A sum of squares for the XY model in a field on an infinite comb

Each site has a spin ½ with Pauli matrices X, Y, Z, and a string is a product of these. H is the sum of h over all shifts of the site numbers by multiples of 2. Enclose the ground-state energy per cell, e₀, for
  (a) h = 3X₁X₂ + 2X₁X₃ + 2Y₁Y₂ − 3Y₁Y₃ − 4X₁ − 4X₂
  (b) h = X₁X₂ + 2X₁X₃ + 2Y₁Y₂ + 4Y₁Y₃ − 3Z₁ − Z₂

Bounds are rounded outwards (lower ones down, upper ones up). Unless stated otherwise, percentages come from the rounded numbers as printed.

(a) Giving each term its own lowest eigenvalue, e₀ ≥ −18. The aim is to write the energy as a constant plus squares A†A, whose means cannot be negative. H is unchanged by shifts. Average the ground state over them, and write ≃ between operators that then have equal means. In A†A, two strings with real coefficients leave a cross term only if they commute, and a relative factor i reverses that. Take
  A₁ = 6 + 3X₁X₃ − 6Y₃Y₅ + 2Z₃Z₄
    A₁² = 85 + 36X₁X₃ − 72Y₃Y₅ + 24Z₃Z₄ ≃ 85 + 36X₁X₃ − 72Y₁Y₃ + 24Z₁Z₂
  A₂ = 9 + 2X₁X₃ + 4Y₃Y₄ − 3X₃ − 6X₄ − X₁X₄
    A₂² = 147 + 36X₁X₃ + 72Y₃Y₄ − 54X₃ − 108X₄ − 18X₁X₄ − 18X₁X₃X₄ + 32X₃X₄ ≃ 147 + 36X₁X₃ + 72Y₁Y₂ − 54X₁ − 108X₂ − 18X₁X₄ − 18X₁X₃X₄ + 32X₁X₂
  A₃ = 4 + X₁ + 9X₃X₄ − 5X₄ − 8iZ₃X₄Y₅ + 4X₁X₄
    A₃†A₃ = 203 − 32X₁ + 72X₃X₄ − 32X₄ + 22X₁X₄ + 18X₁X₃X₄ − 90X₃ − 144Y₃Y₅ + 72X₁X₃ ≃ 203 − 122X₁ + 72X₁X₂ − 32X₂ + 22X₁X₄ + 18X₁X₃X₄ − 144Y₁Y₃ + 72X₁X₃
  A₄ = 3 + 5X₁X₂ − 6X₁ − 2X₂ − 3iZ₁Y₂
    A₄†A₄ = 83 + 54X₁X₂ − 56X₁ − 72X₂ + 36Y₁Y₂ − 12Z₁Z₂
Let W = A₁² + A₂² + A₃†A₃ + 2A₄†A₄, and compare it with the energy term by term:
operator | coefficient in W | in 72h
X₁X₂ | 32 + 72 + 2·54 = 212 | 216
X₁X₃ | 36 + 36 + 72 = 144 | 144
Y₁Y₂ | 72 + 2·36 = 144 | 144
Y₁Y₃ | −72 − 144 = −216 | −216
X₁ | −54 − 122 + 2·(−56) = −288 | −288
X₂ | −108 − 32 + 2·(−72) = −284 | −288
Z₁Z₂ | 24 + 2·(−12) = 0 | 0
X₁X₄ | −18 + 22 = 4 | 0
X₁X₃X₄ | −18 + 18 = 0 | 0
1 | 85 + 147 + 203 + 2·83 = 601 | 0
So 72h ≃ W − 601 + 4X₁X₂ − 4X₂ − 4X₁X₄. As ⟨W⟩ ≥ 0 and no string's mean exceeds 1 in size, e₀ ≥ (−601 − 4 − 4 − 4)/72 = −613/72 ≥ −8.5139.

For an upper bound, take the state (unnormalized, with Z = 1 on ↑), repeated every two sites:
  (1 − 6i)|↑↑⟩ + (−3 − 6i)|↑↓⟩ + 7|↓↑⟩ + (5 − 3i)|↓↓⟩ on sites 1 and 2, with ⟨X₁⟩ = 4/33, ⟨Y₁⟩ = 54/55, ⟨X₂⟩ = 136/165, ⟨X₁X₂⟩ = 4/165, ⟨Y₁Y₂⟩ = −8/15
A term's mean is the product of its parts' means in the blocks. This gives ⟨h⟩ = 3·(4/165) + 2·(4/33)·(4/33) + 2·(−8/15) − 3·(54/55)·(54/55) − 4·(4/33) − 4·(136/165) ≤ −7.6382.

Hence −8.5139 ≤ e₀ ≤ −7.6382, a gap of 11% of the trial energy's depth below the spectrum's mean (at 0). A ring of 12 sites gives −7.943 (uncertified). Of the unrounded lower bound's slack in that ring, in shares rounded to add up, the squares in turn hold 18%, 23%, 32%, 7%, and the leftover terms 20%.

(b) Term by term, e₀ ≥ −13. Average as before. Take
  A₁ = 4 + 3Y₃Y₄ − 5Z₃ − 2iX₁Y₃ − 2iY₃X₄ + 3iX₃Y₅
    A₁†A₁ = 67 + 24Y₃Y₄ − 40Z₃ − 12Z₄ + 18Z₃Y₄Y₅ + 20X₁X₃ + 20X₃X₄ + 30Y₃Y₅ + 8X₁X₄ ≃ 67 + 24Y₁Y₂ − 40Z₁ − 12Z₂ + 18Z₁Y₂Y₃ + 20X₁X₃ + 20X₁X₂ + 30Y₁Y₃ + 8X₁X₄
  A₂ = 5 + 5Y₁Y₃ + 2X₃X₅ − 2Z₃ − iX₁Y₂
    A₂†A₂ = 59 + 50Y₁Y₃ + 20X₃X₅ − 20Z₃ − 10Z₁Y₂Y₃ ≃ 59 + 50Y₁Y₃ + 20X₁X₃ − 20Z₁ − 10Z₁Y₂Y₃
  A₃ = 2 + 2Y₃Y₄ − Z₄ − iX₃Y₅ − X₁X₄
    A₃†A₃ = 11 + 8Y₃Y₄ − 4Z₄ − 4X₁X₄ − 4Z₃Y₄Y₅ ≃ 11 + 8Y₁Y₂ − 4Z₂ − 4X₁X₄ − 4Z₁Y₂Y₃
Let W = A₁†A₁ + A₂†A₂ + 2A₃†A₃:
operator | in W | in 20h
X₁X₂ | 20 | 20
X₁X₃ | 20 + 20 = 40 | 40
Y₁Y₂ | 24 + 2·8 = 40 | 40
Y₁Y₃ | 30 + 50 = 80 | 80
Z₁ | −40 − 20 = −60 | −60
Z₂ | −12 + 2·(−4) = −20 | −20
Z₁Y₂Y₃ | 18 − 10 + 2·(−4) = 0 | 0
X₁X₄ | 8 + 2·(−4) = 0 | 0
1 | 67 + 59 + 2·11 = 148 | 0
So 20h ≃ W − 148. As ⟨W⟩ ≥ 0, e₀ ≥ −37/5 = −7.4.

For an upper bound, take these blocks side by side, repeated every four sites:
  3|↑⟩ − 2i|↓⟩ on site 2, with ⟨X₂⟩ = 0, ⟨Y₂⟩ = −12/13, ⟨Z₂⟩ = 5/13
  6|↑↑⟩ + 5i|↑↓⟩ − 5i|↓↑⟩ + 3|↓↓⟩ on sites 3 and 5, with ⟨X₃⟩ = ⟨X₅⟩ = 0, ⟨Y₃⟩ = −18/19, ⟨Z₃⟩ = ⟨Z₅⟩ = 27/95, ⟨Y₅⟩ = 18/19, ⟨X₃X₅⟩ = −14/95, ⟨Y₃Y₅⟩ = −86/95
  3|↑⟩ + 2i|↓⟩ on site 4, with ⟨X₄⟩ = 0, ⟨Y₄⟩ = 12/13, ⟨Z₄⟩ = 5/13
The terms of h and of its shift by 2 give e₀ ≤ [2·(18/19)·(−12/13) + 4·(18/19)·(−18/19) − 3·(27/95) − 5/13 + 2·(−14/95) + 2·(−18/19)·(12/13) + 4·(−86/95) − 3·(27/95) − 5/13]/2 ≤ −6.7391.

Hence −7.4 ≤ e₀ ≤ −6.7391, a gap of 9.8% of the trial energy's depth below the spectrum's mean (at 0). A ring of 12 sites gives −6.854. The squares hold 45%, 31%, 24%.